Ising model on the fcc lattice, with J₁, J₂, J₄, J₅, J₆ and J₇

The infinite fcc lattice consists of the integer points (x, y, z) with x + y + z even, with metric R² = x² + y² + z². Each site has a spin σ = ±1, and H = Σ J σᵢσⱼ, counting each pair once, with couplings labelled by symmetry class.

class | R² | example | pairs per site
1 | 2 | (0,0,0) to (1,1,0) | 6
2 | 4 | (0,0,0) to (2,0,0) | 3
4 | 8 | (0,0,0) to (2,2,0) | 6
5 | 10 | (0,0,0) to (3,1,0) | 12
6 | 12 | (0,0,0) to (2,2,2) | 4
7 | 14 | (0,0,0) to (3,2,1) | 24

Bound the ground-state energy per site, E₀, for (J₁, J₂, J₄, J₅, J₆, J₇) = (3, −1, 1, 1, −1, 1), (4, 1, 1, −1, 1, −1) and (5, 4, 5, 3, −4, −1).

With spatial averages C = ⟨σᵢσⱼ⟩, the energy per site is E = 6J₁C₁ + 3J₂C₂ + 6J₄C₄ + 12J₅C₅ + 4J₆C₆ + 24J₇C₇. An inequality that holds in every state of a small cluster can be averaged over all the cluster's symmetry images. That makes it a linear constraint on these moments in any configuration, periodic or not. Below, a, b, c, … are the values on a cluster's sites, in order, and brackets give the classes of their pairs. Each step adds a constraint that the last optimum violates, and minimizes E again. The steps were picked from a wider search, with the final certificate known.

For (3, −1, 1, 1, −1, 1), E = 18C₁ − 3C₂ + 6C₄ + 12C₅ − 4C₆ + 24C₇. Term by term, E ≥ −67 at the moments (C₁, C₂, C₄, C₅, C₆, C₇) = (−1, 1, −1, −1, 1, −1).
On the equilateral triangle a (1,3,0), b (3,0,1), c (0,1,3) [all pairs in class 7], ⟨(a+b+c)²⟩ = 3 + 6C₇ ≥ 1, as the sum is odd, so L₁ = 1 + 3C₇ ≥ 0. It was −2 at the last optimum; now linear programming gives E ≥ −51 at (−1, 1, −1, −1, 1, −1/3).
On the equilateral triangle a (0,0,0), b (1,1,0), c (1,0,1) [all pairs in class 1], (a+b+c)² ≥ 1 gives L₂ = 1 + 3C₁ ≥ 0. It was −2; now E ≥ −39 at (−1/3, 1, −1, −1, 1, −1/3).
On (0,0,0), (1,3,0), (3,0,1) [ab, ac in class 5; bc in 7], (a+b+c)² ≥ 1 gives L₃ = 1 + 2C₅ + C₇ ≥ 0. It was −4/3; now E ≥ −31 at (−1/3, 1, −1, −1/3, 1, −1/3).
On (0,0,0), (2,2,0), (0,0,2) [ac in 2; ab in 4; bc in 6], (a+b−c)² ≥ 1 gives L₄ = 1 − C₂ + C₄ − C₆ ≥ 0. It was −2; now E ≥ −25 at (−1/3, −1, −1, −1/3, 1, −1/3).
On (2,0,0), (0,2,0), (0,0,2) [all pairs in class 4], (a+b+c)² ≥ 1 gives L₅ = 1 + 3C₄ ≥ 0. It was −2; now E ≥ −23 at (−1/3, −1/3, −1/3, −1/3, 1, −1/3).
On a (1,−1,0), b (0,0,0), c (2,0,0), d (1,1,0), e (1,0,1) [ab, ac, ae, bd, be, cd, ce, de in 1; ad, bc in 2], ⟨(a+b+c+d+e)²⟩ = 5 + 16C₁ + 4C₂ ≥ 1, so L₆ = 1 + 4C₁ + C₂ ≥ 0. It was −2/3; now E ≥ −67/3 at (−1/3, 1/3, −1/3, −1/3, 1/3, −1/3).
On a (0,0,0), b (0,2,0), c (2,2,0), d (0,0,2), e (2,0,2) [ab, ad, bc, de in 2; ac, ae, bd, ce in 4; be, cd in 6], ⟨(a−b+c−d+e)²⟩ = 5 − 8C₂ + 8C₄ − 4C₆ ≥ 1, so L₇ = 1 − 2C₂ + 2C₄ − C₆ ≥ 0. It was −2/3; now E ≥ −21 at (−1/3, 1/3, 1/3, −1/3, 1, −1/3).
On a (0,−1,−1), b (1,−1,0), c (0,0,0), d (2,0,0), e (1,1,0), f (1,0,1), g (2,1,1) [ab, ac, bc, bd, bf, ce, cf, de, df, dg, ef, eg, fg in 1; be, cd in 2; ad, ae, af, bg, cg in a further class 3, with R² = 6; ag in 6], ⟨(b+c+d+e+2f+2g−a)²⟩ = 13 + 36C₁ + 4C₂ − 4C₆ ≥ 1, so L₈ = 3 + 9C₁ + C₂ − C₆ ≥ 0. It was −2/3; now E ≥ −61/3 at (−1/3, 1/3, 0, −1/3, 1/3, −1/3).
On a (0,0,0), b (3,1,0), c (0,2,0), d (3,0,1), e (0,1,1), add these lines, whose means follow the arrows:
  ae + bd + ce → 3C₁
  ac → C₂
  ab + ad + bc + be + de → 5C₅
  cd → C₇
Over 2⁵ states the least sum is −2, so L₉ = 2 + 3C₁ + C₂ + 5C₅ + C₇ ≥ 0. It was −2/3; now E ≥ −19 at (−1/3, 1, 1, −1/3, 1, −1/3).
The certificate is E + 19 = (36/5)L₁ + (9/5)L₂ + 3L₇ + (3/5)L₈ + (12/5)L₉ + (2/5)(1 − C₆), in which no term is negative. From above, a search of periodic cells suggests σ = −1 only where y ≡ 0 mod 2 (2-site cell, L1₀ order). Per cell 8 of 12, 0 of 6, 0 of 12, 16 of 24, 0 of 8 and 32 of 48 pairs are antiparallel, which matches the optimum, so E₀ = −19.
Relative to the ordering energy (a uniformly random configuration’s energy minus this one’s), 19, the gap went 253%, 168%, 105%, 63%, 32%, 21%, 18%, 11%, 7.0%, 0, and dropping one constraint reopens it to 70% (L₁), 1.6% (L₂), 14% (L₇), 2.1% (L₈) or 7.0% (L₉). The simpler choice of σ = +1 everywhere has moments (1, 1, 1, 1, 1, 1), so the certificate's nonzero terms are L₁ = 4, L₂ = 4, L₈ = 12 and L₉ = 12, and it lies (36/5)·4 + (9/5)·4 + (3/5)·12 + (12/5)·12 = 72 above the lower bound.

For (4, 1, 1, −1, 1, −1), E = 24C₁ + 3C₂ + 6C₄ − 12C₅ + 4C₆ − 24C₇. With L₁ to L₉, E ≥ −49 at (−1/3, 1/3, −1/3, 1, −1, 1).
On (0,0,0), (1,3,0), (3,1,2) [ab in 5; bc in 6; ac in 7], (b+c−a)² ≥ 1 gives L₁₀ = 1 − C₅ + C₆ − C₇ ≥ 0. It was −2; now E ≥ −39 at (−1/6, −1/3, −1/3, 1, 1, 1).
On a (3,0,−1), b (0,0,0), c (0,2,0), d (0,−1,1), e (3,1,2), add:
  bd → C₁
  bc → C₂
  ae + cd − ab → C₅
  −(ac + ad + be + ce + de) → −5C₇
Over 2⁵ states the least sum is −2, so L₁₁ = 2 + C₁ + C₂ + C₅ − 5C₇ ≥ 0. It was −5/2; now E ≥ −1307/43 at (−29/129, −13/129, −1/3, 1, 23/43, 23/43).
On a (1,0,−1), b (0,1,−1), c (1,−1,0), d (0,0,0), e (−1,1,0), f (2,2,0), g (0,−1,1), k (−1,0,1), l (2,0,2), m (0,2,2) [ab, ac, ad, bd, be, cd, cg, de, dg, dk, ek, gk in 1; ae, af, ag, bc, bf, bk, ck, cl, eg, em, gl, km in 3; ak, bg, ce, df, dl, dm, fl, fm, lm in 4; al, bm, cf, ef, gm, kl in 5; am, bl, cm, el, fg, fk in 7], ⟨(a+b+c+d+e−f+g+k−l−m)²⟩ = 10 + 24C₁ + 6C₄ − 12C₅ − 12C₇, so L₁₂ = 5 + 12C₁ + 3C₄ − 6C₅ − 6C₇ ≥ 0. It was −340/43; now E ≥ −53/3 at (0, −1, −1/3, 7/18, −1/3, 5/18).
On the sites of L₇, ⟨(a+b+c+d+e)²⟩ = 5 + 8C₂ + 8C₄ + 4C₆ ≥ 1, so L₁₃ = 1 + 2C₂ + 2C₄ + C₆ ≥ 0. It was −2; now E ≥ −17 at (−1/3, 1/3, −1/3, −1/3, −1, 1/3).
The certificate is E + 17 = (1/4)L₆ + (7/2)L₁₀ + 2L₁₁ + (7/4)L₁₂ + (3/8)L₁₃ + (1/8)(1 + C₆). Take σ = −1 only where 2x + z ≡ 0, 1 mod 4 (4-site cell, chalcopyrite-like order). Per cell 16 of 24, 4 of 12, 16 of 24, 32 of 48, 16 of 16 and 32 of 96 pairs are antiparallel, which matches the optimum, so E₀ = −17.
Relative to the ordering energy, 17, the gap went 188%, 129%, 79%, 3.9%, 0, and dropping one constraint reopens it to 1.1% (L₆), 31% (L₁₀), 46% (L₁₁), 79% (L₁₂) or 3.9% (L₁₃). As C₁ = −1/3 + (1/8)L₆ − (1/4)L₁₀ + (1/24)L₁₂ − (1/16)L₁₃ + (5/16)(1 + C₆), any configuration within ε of E₀ has −1/3 − (1/6)ε ≤ C₁ ≤ −1/3 + (5/2)ε.

For (5, 4, 5, 3, −4, −1), E = 30C₁ + 12C₂ + 30C₄ + 36C₅ − 16C₆ − 24C₇. With L₁ to L₁₃, E ≥ −51 at (−1/6, −1/3, −1/3, −11/39, 1, 19/78).
On a (1,0,−1), b (0,1,−1), c (0,0,0), d (3,2,1), e (2,3,1) [ab, ac, bc, de in 1; ad, be in 6; ae, bd, cd, ce in 7], ⟨(a+b+c−d−e)²⟩ = 5 + 8C₁ − 4C₆ − 8C₇ ≥ 1, so L₁₄ = 1 + 2C₁ − C₆ − 2C₇ ≥ 0. It was −32/39; now E ≥ −146/3 at (2/9, −2/3, −1/3, −4/9, 1, 2/9).
On a (−1,−1,0), b (1,−1,0), c (0,0,0), d (2,0,0), e (−1,1,0), f (1,1,0), g (0,2,0), k (2,2,0), l (−1,−1,2), m (1,−1,2), o (0,0,2), p (2,0,2), r (−1,1,2), s (1,1,2), t (0,2,2), u (2,2,2), add:
  2(bd + eg + mp + rt) + bc + ce + df + fg + mo + or + ps + st → 16C₁
  2(ab + ae + dk + gk + lm + lr + pu + tu) + bf + cd + cg + ef + ms + op + ot + rs → 24C₂
  3(be + dg + mr + pt) + 2(af + ck + ls + ou) + am + ar + bl + bs + cp + ct + do + du + el + es + fm + fr + go + gu + kp + kt → 36C₄
  2(ad + ag + bg + bk + de + ek + lp + lt + mt + mu + pr + ru) → 24C₅
  −(ap + at + bu + dl + eu + gl + km + kr) → −8C₇
Over 2¹⁶ states the least sum is −20, so L₁₅ = 5 + 4C₁ + 6C₂ + 9C₄ + 6C₅ − 2C₇ ≥ 0. It was −38/9; now E ≥ −335/8 at (5/16, −1/8, −1/8, −5/8, 1, 5/16).
On a (−1,−1,0), b (2,0,0), c (0,2,0), d (2,0,2), e (0,2,2), add:
  −(bd + ce) → −2C₂
  bc + de → 2C₄
  ab + ac → 2C₅
  −(be + cd) → −2C₆
  −(ad + ae) → −2C₇
Over 2⁵ states the least sum is −2, so L₁₆ = 1 − C₂ + C₄ + C₅ − C₆ − C₇ ≥ 0. It was −15/16; now E ≥ −3800/107 at (25/107, −64/107, 11/107, −50/107, 1, 25/107).
On a cluster of 16 sites, optimized weights (not listed), checked on all 2¹⁶ states, give L₁₇ = 19 + 24C₁ + 14C₂ + 13C₄ + 28C₅ − 10C₆ − 16C₇ ≥ 0. It was −990/107; now E ≥ −92/3 at (−1/3, 1/3, −1/3, −1/3, −1/3, 1/3).
On a (0,0,0), b (2,0,0), c (0,2,0), d (0,0,2), e (2,2,2) [ab, ac, ad in 2; bc, bd, be, cd, ce, de in 4; ae in 6], ⟨(b+c+d+e−a)²⟩ = 5 − 6C₂ + 12C₄ − 2C₆ ≥ 1, so L₁₈ = 2 − 3C₂ + 6C₄ − C₆ ≥ 0. It was −2/3; now E ≥ −30 at (0, −1/3, −1/3, 0, 1, 0).
The certificate is E + 30 = (1/4)L₅ + (3/2)L₁₄ + (3/4)L₁₅ + (7/2)L₁₆ + L₁₇ + L₁₈. Take σ = −1 only where x − z ≡ 0, 1 mod 4 (4-site cell). Per cell 12 of 24, 8 of 12, 16 of 24, 24 of 48, 0 of 16 and 48 of 96 pairs are antiparallel, which matches the optimum, so E₀ = −30.
Relative to the ordering energy, 30, the gap went 70%, 62%, 40%, 18%, 2.2%, 0, and dropping one constraint reopens it to 2.2% (L₁₄), 0.85% (L₁₅), 6.1% (L₁₆), 18% (L₁₇) or 2.2% (L₁₈). Dropping just L₅ costs nothing. As C₆ = 1 − (35/4)L₅ + (3/2)L₁₄ + (9/4)L₁₅ + (1/2)L₁₆ − (1/2)L₁₇ + 2L₁₈, and C₆ ≤ 1 always, any configuration within ε of E₀ has 1 − 35ε ≤ C₆ ≤ 1.

The searches whose results were kept took 5 s.